A donor in a parabolic well and a perpendicular magnetic field

The confinement has ω_z = 4, and B = 3 lies along z. In effective atomic units and without spin, H = ½(p + A)² + 8z² − 1/r, with A = (−1.5y, 1.5x, 0). Enclose E, the lowest level with L_z = m = 0 and even parity under z → −z, in the 3D continuum.

Bounds, including intermediate ones, are rounded outwards (lower ones down, upper ones up). Gaps and percentages come from the printed numbers.

In this sector H = H₀ − 1/r with H₀ = ½p² + 1.125ρ² + 8z², where ρ² = x² + y². Its transverse frequency is 1.5. Its spectrum in the sector starts at E₀ = 1.5 + 0.5·4 = 3.5.

Dropping the harmonic terms leaves the Coulomb level n = 1, so E ≥ −1/2. By the diamagnetic inequality, 0.21(p + A)² − 1/r ≥ −0.5/0.42. The rest of H is at least 2.393, so E ≥ 1.202. Giving 0.225p² to the attraction puts its level n = 1 at −0.5/0.45. Then H₀ − 0.225p² starts at 3.5·√0.55 ≥ 2.595. Together, E ≥ 1.483. From above, the trial function e^(−λr) with nℓ = 1s has ⟨H⟩ = 0.5λ² − λ + 10.25/λ², and λ = 2.4 gives E ≤ 2.260.

To prove E ≥ ε, show that H − ε has no negative eigenvalue. For a share t of the kinetic energy, write H − ε = [t(p² + λ²)/2 − 1/r] + W. The bracket is diagonal in the Sturmians, which are Coulomb functions with the common exponent λ and ⟨1/r⟩ = 1. Its entries are tλn − 1, with n = radial nodes + ℓ + 1, so only the first few are negative. If W ≥ 0, then W ≥ WP(PWP)⁻¹PW for any projector P (Aronszajn), and with P on a few Sturmians that leaves a finite matrix. For one function φ, with w = ⟨s, Wφ⟩ on each Sturmian s, the determinant changes sign, so that one negative eigenvalue is lifted, if ⟨φ, Wφ⟩ + Σw²/(tλn − 1) < 0. Sturmians left out of a table have w = 0.

Take t = 0.288, λ = 3 and ε = 1.649. Then H₀ − 0.144p² starts at 3.5·√0.712 ≥ 2.9533. That is at least ε + tλ²/2 = 2.945, so W ≥ 0. For the single Sturmian φ with nℓ = 1s,
  Wφ = [2.136/r − 6.149 + 1.125ρ² + 8z²]φ.
The table has each operator's element between s and φ at λ = 1. By scaling, w is their sum with the weights −6.149/3 ≈ −2.04967, 1.125/3³ ≈ 0.0416667 and 8/3³ ≈ 0.296296, plus 2.136 for s = φ.
s (nℓ) | overlap | ρ² | z² | w | tλn − 1 | w²/(tλn − 1)
1s | 1 | 2 | 1 | 0.46596 | −0.136 | −1.5965
2s | −√2/2 | −3√2 | −3√2/2 | 0.64402 | 0.728 | 0.56973
3s | 0 | 2√3 | √3 | 0.65754 | 1.592 | 0.27158
3d | 0 | −√6 | √6 | 0.62371 | 1.592 | 0.24436
4s | 0 | −1 | −1/2 | −0.18981 | 2.456 | 0.014669
4d | 0 | 1 | −1 | −0.25463 | 2.456 | 0.026399
The last column and ⟨φ, Wφ⟩ = 0.46596 add up to −0.0038 < 0. That lifts the bracket's only negative entry, so E ≥ 1.649.

Now P takes all Sturmians with n ≤ N. The upper bound is Rayleigh–Ritz's in the same shells, with its own λ, and both are checked in interval arithmetic.
N | functions | λ | t | lower | upper | gap/binding | seconds, given λ
1 | 1 | 3 | 0.288 | 1.650 | 2.26 | 0.34 | 0.01
2 | 2 | 4.5 | 0.1535 | 1.665 | 1.99 | 0.18 | 0.01
3 | 4 | 3.5 | 0.2268 | 1.6873 | 1.750 | 0.035 | 0.01
5 | 9 | 4 | 0.1837 | 1.6926 | 1.6989 | 0.0035 | 0.01
7 | 16 | 4 | 0.1836 | 1.69361 | 1.69420 | 3.3e-4 | 0.02
10 | 30 | 6 | 0.09126 | 1.6937837 | 1.6937964 | 7.0e-6 | 0.02
14 | 56 | 8 | 0.05347 | 1.69378790 | 1.69378880 | 5.0e-7 | 0.03
The binding energy obeys 1.80621120 ≤ E₀ − E ≤ 1.80621210, and relative gaps use its lower end. The earlier lower bounds fall short of the best upper one by 121% (free atom), 27% (diamagnetic inequality), 12% (shared kinetic energy) and 2.5% (one-function projection). For a host like GaN (mass 0.22, permittivity 9.5) the energy unit is 66.3 meV, so this level lies about 120 meV below E₀ at 378 T.

Keeping only the lowest angular momenta, at N = 7 and the same λ, with t searched afresh:
max ℓ | its weight in ψ at N = 14 (uncertified) | lower | upper
0 | 0.9651 | 1.687 | 1.92
2 | 0.0335 | 1.6934 | 1.710
4 | 0.0013 | 1.69361 | 1.6950

The best Ritz function's moments (uncertified), with the first trial's in brackets, are ⟨1/r⟩ ≈ 2.04 (2.40), ⟨ρ²⟩ ≈ 0.432 (0.347) and ⟨z²⟩ ≈ 0.109 (0.174).

Varying a factor on the confining frequencies:
factor | E₀ | binding at least | at most
0.3 | 2.1 | 1.5178 | 1.5179
0.7 | 2.9 | 1.7156 | 1.7157
1 | 3.5 | 1.8062 | 1.8063
1.4 | 4.3 | 1.8933 | 1.8934

The sector's lowest level of H + gρ² is concave in g, and its slope is the mean ⟨ρ²⟩. So the chords between lower bounds at ±g and E ≤ 1.69378880 enclose that mean.
g | lower at g | lower at −g | mean ≥ | ≤
0.3 | 1.81815781 | 1.55748116 | 0.414 | 0.455
0.03 | 1.70670045 | 1.68075771 | 0.4303 | 0.4344
0.003 | 1.69508439 | 1.69249022 | 0.43186 | 0.43286
The magnetic moment is −dE/dB = −0.75⟨ρ²⟩, so it lies between −0.32465 and −0.32389.